The second electron miniband of a CdZnSe/ZnSe superlattice with six layers in 14 nm

At zero in-plane momentum, an electron's envelope u(z) has H = −(d/dz) p (d/dz) + V, with p = (38.1/m) meV nm² for a relative mass m. These model layers repeat without end:

layer | material | d (nm) | V (meV) | m
1 | ZnSe | 2 | 250 | 0.16
2 | Cd0.3Zn0.7Se | 3.5 | 0 | 0.14
3 | ZnSe | 1.5 | 250 | 0.16
4 | Cd0.3Zn0.7Se | 3.5 | 0 | 0.14
5 | ZnSe | 0.5 | 250 | 0.16
6 | Cd0.3Zn0.7Se | 3 | 0 | 0.14

Enclose miniband 2 for all Bloch vectors, in meV.

All bounds are rounded outwards (lower ones down, upper ones up). Widths, gaps and percentages come from the printed bounds.

A free (Neumann) cut lets u jump, so it can only lower the levels. A hard (Dirichlet) one forces u = 0, and can only raise them. Neither leaves any dependence on the Bloch vector. Cutting all six interfaces leaves boxes with levels V + p(jπ/d)², from j = 0 if free and j = 1 if hard. Here p ≈ 238.125, 272.14, 238.125, 272.14, 238.125, 272.14 and pπ²/d² ≈ 587.5, 219.3, 1045, 219.3, 9401, 298.4. Rounded outwards, the free levels start 0, 0, 0 and the hard ones 220, 220, 299.

Cutting through the middles of layers 1, 3 and 5 leaves three wells.

between layers | lowest free levels ≥ | lowest hard levels ≤
1 and 3 | 59.9 | 104.1, 414.8
3 and 5 | 41.0, 230.2 | 132.8, 532.0
5 and 1 | 51.9, 275.8 | 156.5

Sorted, these put miniband 2 in [51.9, 132.8] and miniband 3 above 59.9, which doesn't separate them.

Each level is certified by a count. A layer's solution with end values u and w gives ⟨H − E⟩ = a(u² + w²) − 2buw, where q = √(|E − V|/p), a = pq cot qd and b = pq/sin qd (hyperbolic if E < V). Adding these forms gives an exact Schur complement, a cyclic matrix in which neighbouring interfaces couple by −b (the last by +b if u is antiperiodic). So the levels below E number Σ ⌊qd/π⌋, over layers with E > V, plus that matrix's negative pivots (Wittrick–Williams).

By Floquet theory the bottom of miniband 2 is the second antiperiodic level. At E = 73.1, with p and q unrounded in the later columns:

layer | E − V | q | qd | a | b
1 | −176.9 | 0.8619 | 1.724 | 218.73 | 75.63
2 | 73.1 | 0.5183 | 1.814 | −34.99 | 145.32
3 | −176.9 | 0.8619 | 1.293 | 238.69 | 121.85
4 | 73.1 | 0.5183 | 1.814 | −34.99 | 145.32
5 | −176.9 | 0.8619 | 0.431 | 505.37 | 461.82
6 | 73.1 | 0.5183 | 1.555 | 2.25 | 141.06

From the interface before layer 1, the diagonal is 220.98, 183.74, 203.70, 203.70, 470.38, 507.62 and the corner entry 141.06. These rounded entries have pivots 221, 158, 69.9, −8.6, 2912, 0.60, of the same signs as the exact ones, so the count is 0 + 1 = 1 and the bottom is above 73.1.

The top of miniband 2 is the second periodic level. At E = 84.4:

layer | E − V | q | qd | a | b
1 | −165.6 | 0.8339 | 1.668 | 213.23 | 77.69
2 | 84.4 | 0.5569 | 1.949 | −60.24 | 163.09
3 | −165.6 | 0.8339 | 1.251 | 234.03 | 123.83
4 | 84.4 | 0.5569 | 1.949 | −60.24 | 163.09
5 | −165.6 | 0.8339 | 0.417 | 503.54 | 462.72
6 | 84.4 | 0.5569 | 1.671 | −15.19 | 152.31

From the interface before layer 1, the diagonal is 198.04, 152.99, 173.79, 173.79, 443.30, 488.35 and the corner entry −152.31. These rounded entries have pivots 198, 123, −43.3, 528, 393, −1.8, of the same signs as the exact ones, so the count is 0 + 2 = 2 and the top is below 84.4.

Bisecting on the same count gives the levels for each choice of cut:

cut at | bottom ≥ | top ≤ | excess over the last row's width | time
every interface | 0 | 220 | 1859% | –
every barrier | 51.9 | 132.8 | 620% | 0.3 s
middle of layer 1 only | 70.8 | 87.6 | 50% | 81 ms on average
middle of layer 2 only | 73.0 | 118.6 | 306% | –
middle of layer 3 only | 66.1 | 91.6 | 127% | –
middle of layer 4 only | 62.0 | 91.9 | 166% | –
middle of layer 5 only | 56.9 | 114.4 | 412% | –
middle of layer 6 only | 71.6 | 89.9 | 63% | –
no cut | 73.10 | 84.33 | – | 80 ms

The free cut in layer 5 loses about 16 at the bottom. Adding γu² just after it and subtracting γu² just before it changes nothing in the uncut crystal, but makes the bound 72.12 at γ = 120, 73.10 at γ = 240 and 72.74 at γ = 470 meV nm. These γ are chosen from the uncut crystal's edge state, as about half, once and twice its p(du/dz)/u ≈ 236 there.

With no cut, the bottom is also at most 73.11 and the top at least 84.32, so the width lies in [11.21, 11.23]. Miniband 1 ends in [52.36, 52.37], so the gap below lies in [20.73, 20.75]. Miniband 3 starts in [118.83, 118.84], so the gap above lies in [34.50, 34.52].